Two qubits with ZZ coupling, and two modes with anisotropic and quadrature coupling

With Pauli matrices X, Y, Z and untruncated oscillators a and b, in units of a's quantum,
H = −0.25Z₁Z₂ + a†a + 1.5b†b + [(0.5(X₁ − X₂) + 0.25i(Y₁ − Y₂))a† + h.c.] + [0.3i(Y₁ + Y₂)b† + h.c.].
Bound the ground energy E from below, by sums of squares and by constraints on the ground state's moments.

Bounds are rounded outwards (lower ones down, upper ones up). Gaps and percentages come from the printed numbers, unless stated otherwise.

H is real and commutes with Z₁Z₂(−1)^(a†a + b†b) and the relabelling (2 → 1, 1 → 2, a → −a). A Ritz state with up to 10 quanta gives E ≤ −1.23121481, which is S ≈ 0.981 below the uncoupled level at −0.250. Dropping the squares A†A with A = 0.5(X₁ − X₂) + 0.25i(Y₁ − Y₂) + a and 1.5A†A with A = 0.2i(Y₁ + Y₂) + b leaves −0.745 + 0.25(Z₁ + Z₂) + 0.5X₁X₂ + 0.005Y₁Y₂ − 0.25Z₁Z₂, so E ≥ −1.6986, a gap of 0.48 S.

Any other squares A†A may be dropped too, if what remains acts on the qubits alone. Letting A combine a, a†, b, b† and qubit operators of the same symmetry gives −1.3334, closing 78% of that gap. Further terms in A, the best pair first, with the runners-up in brackets:
Y₁Y₂a and Y₁Y₂a†: −1.3181, 81% closed (in their place, the pair with Z₁Z₂a would reach about −1.3181 and that with Z₁Z₂b −1.3202).
Z₁Z₂b and Z₁Z₂b†: −1.3046, 84% closed (in their place, the pair with Y₁Y₂b would reach about −1.3049 and that with X₁X₂a −1.3137).
(Z₁b − Z₂b) and (Z₁b† − Z₂b†): −1.2899, 87% closed (in their place, the pair with (i(X₁Y₂b − Y₁X₂b)) would reach about −1.2899 and that with X₁X₂a −1.2999).
Z₁Z₂a and Z₁Z₂a†: −1.2861, 88% closed (in their place, the pair with (Z₁b + Z₂b) would reach about −1.2877 and that with X₁X₂a −1.2884).
(Z₁a + Z₂a) and (Z₁a† + Z₂a†): −1.2353, 99% closed (in their place, the pair with (i(X₁Y₂a + Y₁X₂a)) would reach about −1.2355 and that with (i(X₁Y₂b − Y₁X₂b)) −1.2847).

Pruned and rounded, such a certificate is H = R + Σ Qᵢⱼvᵢ†vⱼ, with Q positive semidefinite and given by its lower triangle:
v = (X₁ − X₂, i(Y₁ − Y₂), X₁Z₂ − Z₁X₂, i(Y₁Z₂ − Z₁Y₂), a, a†, Y₁Y₂a, Y₁Y₂a†),
Q = [0.135; 0.01, 0.104; 0.01, −0.055, 0.035; 0.037, −0.01, −0.01, 0.135; 0.205, 0.092, −0.023, 0.018, 0.446; 0.045, −0.033, 0.023, 0.018, 0, 0.054; 0.018, −0.092, 0.023, 0.205, −0.02, 0, 0.446; 0.018, 0.033, −0.023, 0.045, 0, 0.02, 0, 0.054].
v = (i(Y₁ + Y₂), X₁Z₂ + Z₁X₂, b, b†),
Q = [0.119; 0.08, 0.075; 0.256, 0.044, 1.472; −0.044, −0.044, 0, 0.028].
Expanding reproduces H's terms with oscillators, here up to adjoints and relabelling:
X₁a: 0.205 + 0.045 + 0.205 + 0.045 = 0.5
iY₁a: −0.092 − 0.033 − 0.092 − 0.033 = −0.25
iY₁b: −0.256 − 0.044 = −0.3
a†a: 0.446 + 0.054 + 0.446 + 0.054 = 1
b†b: 1.472 + 0.028 = 1.5
X₁Z₂a: −0.023 + 0.023 − 0.023 + 0.023 = 0
iY₁Z₂a: −0.018 + 0.018 − 0.018 + 0.018 = 0
X₁Z₂b: 0.044 − 0.044 = 0
Y₁Y₂a†a: −2·0.02 + 2·0.02 = 0
What remains is R = −1.342 − 0.002(Y₁Y₂ + Z₁Z₂), whose lowest eigenvalue gives E ≥ −1.346. This short version closes 75% of the first gap.

Allowing every A that is linear in the oscillators is the same as minimizing ⟨H⟩ over moments of degree 2 with all ⟨A†A⟩ ≥ 0, and gives −1.2327. An eigenstate also has ⟨[H, O]⟩ = 0, which that optimum violates. Of the most violated cases, these four gain most, with shares from unrounded bounds:
[H, X₁a] = −0.5 + 0.25Z₁ + 0.5X₁X₂ + 0.25iX₁Y₂ − X₁a − 0.5iY₁Z₂a − 0.5(Z₁a² − Z₁a†a) − 0.6(Z₁ab − Z₁b†a) has the mean 0.0085. Imposed alone, it closes 4.4% of what is left.
[H, X₁Z₂a] = −0.5Z₂ + 0.25(X₁X₂ + Z₁Z₂) + 0.5iX₁Y₂ − 0.5iY₁a − X₁Z₂a − 0.5(X₁X₂a² − X₁X₂a†a + Z₁Z₂a² − Z₁Z₂a†a) + i(X₁Y₂a² + X₁Y₂a†a) + 0.6(X₁X₂ab − X₁X₂b†a − Z₁Z₂ab + Z₁Z₂b†a) has the mean 0.0046. Imposed alone, it closes under 1% of what is left.
[H, X₁b] = 0.3Z₁ − 0.3iX₁Y₂ − 1.5X₁b − 0.5iY₁Z₂b − 0.5(Z₁ab − Z₁a†b) − 0.6(Z₁b² − Z₁b†b) has the mean −0.0017. Imposed alone, it closes under 1% of what is left.
[H, iY₁Z₂b] = 0.3Z₂ − 0.3iY₁X₂ − 0.5X₁b − 1.5iY₁Z₂b − 0.5i(Y₁X₂ab − Y₁X₂a†b) − Y₁Y₂ab − Y₁Y₂a†b − Z₁Z₂ab − Z₁Z₂a†b + 0.6i(Y₁X₂b² − Y₁X₂b†b) has the mean 0.0014. Imposed alone, it closes under 1% of what is left.
A ground state has ⟨O†[H, O]⟩ ≥ 0 as well, since O cannot lower its energy. The cases that limit the fourth moments are
O = a²: ⟨X₁a†²a − X₂a†²a + 0.5i(Y₁a†²a − Y₂a†²a) + 2a†²a²⟩ ≤ 0.
O = ab: ⟨0.3i(Y₁a†b†a + Y₂a†b†a) + 0.5(X₁a†b†b − X₂a†b†b) + 0.25i(Y₁a†b†b − Y₂a†b†b) + 2.5a†b†ab⟩ ≤ 0.
O = b²: ⟨0.6i(Y₁b†²b + Y₂b†²b) + 3b†²b²⟩ ≤ 0.

In the table O runs over the products whose commutator fits the degree, and ⟨Oᵢ†[H, Oⱼ]⟩ is a positive matrix.
constraints | moments | lower bound | gap/S | time
degree 2: squares | 38 | −1.2327 | 0.0015 | 20 ms
and [H, O] | 38 | −1.2325 | 0.0013 | 20 ms
and O†[H, O] | 38 | −1.2325 | 0.0013 | 40 ms
degree 4: squares alone | 157 | −1.2327 | 0.0015 | 0.1 s
and O†[H, O] for O = a², ab, b² | 157 | −1.231289 | 7.6e-5 | 0.1 s
and [H, O] | 157 | −1.231254 | 4.0e-5 | 0.2 s
and O†[H, O] | 157 | −1.23121483 | 2.0e-8 | 0.7 s
Squares of degree 4 alone gain nothing, as their quartic terms cannot cancel. The solver's residuals are bounded with the ground state's ‖aᵏψ‖ ≤ 1.5ᵏ and ‖bᵏψ‖ ≤ 0.4ᵏ, which follow from taking those powers for O. Maximizing ⟨H⟩ under the last row's constraints gives E ≤ −1.2293 with no trial state.

With ⟨H⟩ held below the Ritz bound, the sixth row encloses these moments of the equal mixture of ground states:
moment | first row's optimum (uncertified) | proved
⟨Z₁Z₂⟩ | 0.291 | [0.2927, 0.2931]
⟨X₁a⟩ | −0.787 | [−0.7841, −0.7833]
⟨iY₁a⟩ | 0.203 | [0.2010, 0.2016]
⟨iY₁b⟩ | 0.115 | [0.1152, 0.1153]
⟨a²⟩ | 0.685 | [0.6826, 0.6836]
⟨a†a⟩ | 0.719 | [0.7120, 0.7131]
⟨b†b⟩ | 0.024 | [0.0243, 0.0244]